One electron on the bare nuclei of C₂H₆FOP (SMILES COC(F)P)

The 11 nuclei of C₂H₆FOP are fixed by this idealized Z-matrix, in bohr and degrees:
C1
O2 C1 2.7
C3 O2 2.7 C1 111
F4 C3 2.55 O2 108 C1 −60
P5 C3 3.45 O2 118 C1 −170
H6 C1 2.05 O2 111 C3 −60
H7 C1 2.05 O2 108 C3 180
H8 C1 2.05 O2 111 C3 65
H9 C3 2.05 O2 111 C1 60
H10 P5 2.65 C3 96 O2 50
H11 P5 2.65 C3 96 O2 −50
One nonrelativistic electron in ℝ³ has H = −½Δ − Σ Zᵢ/rᵢ in atomic units. We enclose the deepest levels of this ion, C₂H₆FOP⁴⁹⁺.

Bounds are rounded outwards (lower ones down, upper ones up). Percentages come from the printed numbers.

Near a nucleus Z, the other 10 attract by Φ + U₁ + U₂ + …, where the multipole Uₗ has the angular mean square (Mₗrˡ)²/(2l+1), so M₁ is the field. Its 1s level should be near e = −Z²/2 − Φ. Distances are shown rounded, but all sums use them unrounded.
O2: Φ = 2×6/2.7 + 9/4.25 + 15/5.29 + 3×1/3.93 + 1/3.86 + 2×1/5.43 ≈ 10.791, so e ≈ −42.791. The fields, 0.82 from C1, 0.82 from C3, 0.54 from P5, 0.50 from F4 and 6 more, combine to M₁ = 1.61; M₂ = 0.488 and M₃ = 0.198.
F4: Φ = 6/5.10 + 8/4.25 + 6/2.55 + 15/4.57 + 1/5.85 + 1/6.94 + 1/4.59 + 1/3.77 + 1/4.95 + 1/6.55 ≈ 9.847, so e ≈ −50.347. The fields, 0.92 from C3, 0.72 from P5, 0.44 from O2, 0.23 from C1 and 6 more, combine to M₁ = 2.03; M₂ = 0.456 and M₃ = 0.135.
P5: Φ = 6/7.66 + 8/5.29 + 6/3.45 + 9/4.57 + 1/8.33 + 1/9.13 + 1/8.16 + 1/4.61 + 2×1/2.65 ≈ 7.328, so e ≈ −119.828. The fields, 0.50 from C3, 0.43 from F4, 0.29 from O2, 0.14 from H10 and 6 more, combine to M₁ = 1.31; M₂ = 0.218 and M₃ = 0.068.

Cutting space into disjoint balls and their exterior, with Neumann conditions, lowers every level. For a nucleus alone in a ball of radius d, the slopes of hydrogen's regular s and p solutions at Zd give floors, in units of Z²: P (d = 1) has its first two levels above −0.501×225 and −0.126×225; F (d = 1.1) has its first two levels above −0.501×81 and −0.142×81; O (d = 0.7) has its first two levels above −0.503×64 and −0.181×64; C (d = 0.7) has no level under −0.522×36; H (d = 0.6) has no level under −2.557. In P5's ball the others attract by at most Σ Z/(distance − 1) ≈ 6/6.66 + 8/4.29 + 6/2.45 + 9/3.57 + 1/7.33 + 1/8.13 + 1/7.16 + 1/3.61 + 2×1/1.65, which rounds up to 9.7. The exterior's potential is harmonic, so it is lowest on some ball's surface. For each ball, here are that attraction, the floors under its first two levels, and the floor under the potential on its surface.
ball | others | first | second | surface
C1 | 12.6 | −31.4 | – | −21.2
O2 | 13.5 | −45.7 | −25.1 | −25.0
C3 | 17.9 | −36.7 | – | −26.5
F4 | 14.0 | −54.6 | −25.6 | −22.2
P5 | 9.7 | −122.5 | −38.1 | −24.7
H9 (the worst H) | 15.5 | −18.1 | – | −17.2
So at most 3 levels lie under ρ = −38.1, set by P5's second level, and the ground energy is at least −122.5, against −1250 for the united atom. The balls tried give no ρ a full hartree above the 1s levels of C, so those aren't enclosed.

With that count, Temple's lower bound lies about σ²/(−38.1 − e) under the energy of a trial function with variance σ². A plain 1s has σ² ≈ M₁²/Z² + 9M₂²/2Z⁴ + 45M₃²/Z⁶. The factor 1 + Σ Uₗ(1/(lZ²) + r/((l+1)Z)), over l ≤ L, cancels those multipoles and gains about 9M₁²/4Z⁴ + 15M₂²/2Z⁶ + 525M₃²/8Z⁸.
O2: σ² ≈ 1.61²/64 + 0.488²/910 + 0.198²/5825 ≈ 0.041, and with every remainder bounded it is at most 0.041, costing 0.041/4.69 = 0.0087. Polarizing gains 0.0014 + 6.8×10⁻⁶ + 1.5×10⁻⁷, and leaves σ² ≤ 0.00031, 2.5×10⁻⁵, 1.6×10⁻⁵ for L = 1, 2, 3.
F4: σ² ≈ 2.03²/81 + 0.456²/1458 + 0.135²/11810 ≈ 0.051, and with every remainder bounded it is at most 0.051, costing 0.051/12.2 = 0.0042. Polarizing gains 0.0014 + 2.9×10⁻⁶ + 2.8×10⁻⁸, and leaves σ² ≤ 0.00022, 1.8×10⁻⁵, 1.5×10⁻⁵ for L = 1, 2, 3.
P5: σ² ≈ 1.31²/225 + 0.218²/11250 + 0.068²/253125 ≈ 0.0076, and with every remainder bounded it is at most 0.0076, costing 0.0076/81.7 = 9.3×10⁻⁵. Polarizing gains 7.6×10⁻⁵ + 3.1×10⁻⁸ + 1.2×10⁻¹⁰, and leaves σ² ≤ 4.8×10⁻⁶, 6.2×10⁻⁸, 4.2×10⁻⁸ for L = 1, 2, 3.

Lehmann's method treats the 3 functions together: if (H−λ)(H−ρ) is negative on the span of m of them, m levels lie between λ and ρ. Terms between sites are bounded by Cauchy–Schwarz. This and Ritz's upper bounds take 0.4 s of interval arithmetic. The table has each level's enclosure without polarization, its widths before rounding as L grows, and the best enclosure.
level | near | L=0 | widths at L=1, 2, 3 | best | width/Φ
1 | P5 | [−119.828044, −119.827950] | 6×10⁻⁸, 7×10⁻¹⁰, 5×10⁻¹⁰ | [−119.828026204, −119.828026203] | 1×10⁻⁸%
2 | F4 | [−50.3513, −50.3470] | 2×10⁻⁵, 1×10⁻⁶, 1×10⁻⁶ | [−50.348472, −50.348470] | 2×10⁻⁵%
3 | O2 | [−42.7997, −42.7909] | 6×10⁻⁵, 5×10⁻⁶, 3×10⁻⁶ | [−42.792418, −42.792414] | 4×10⁻⁵%

To more digits O2's e is in [−42.7909881, −42.7909880], so level 3 lies between 0.00142 and 0.00143 below it. The balls' −122.5 was 2.2% too low.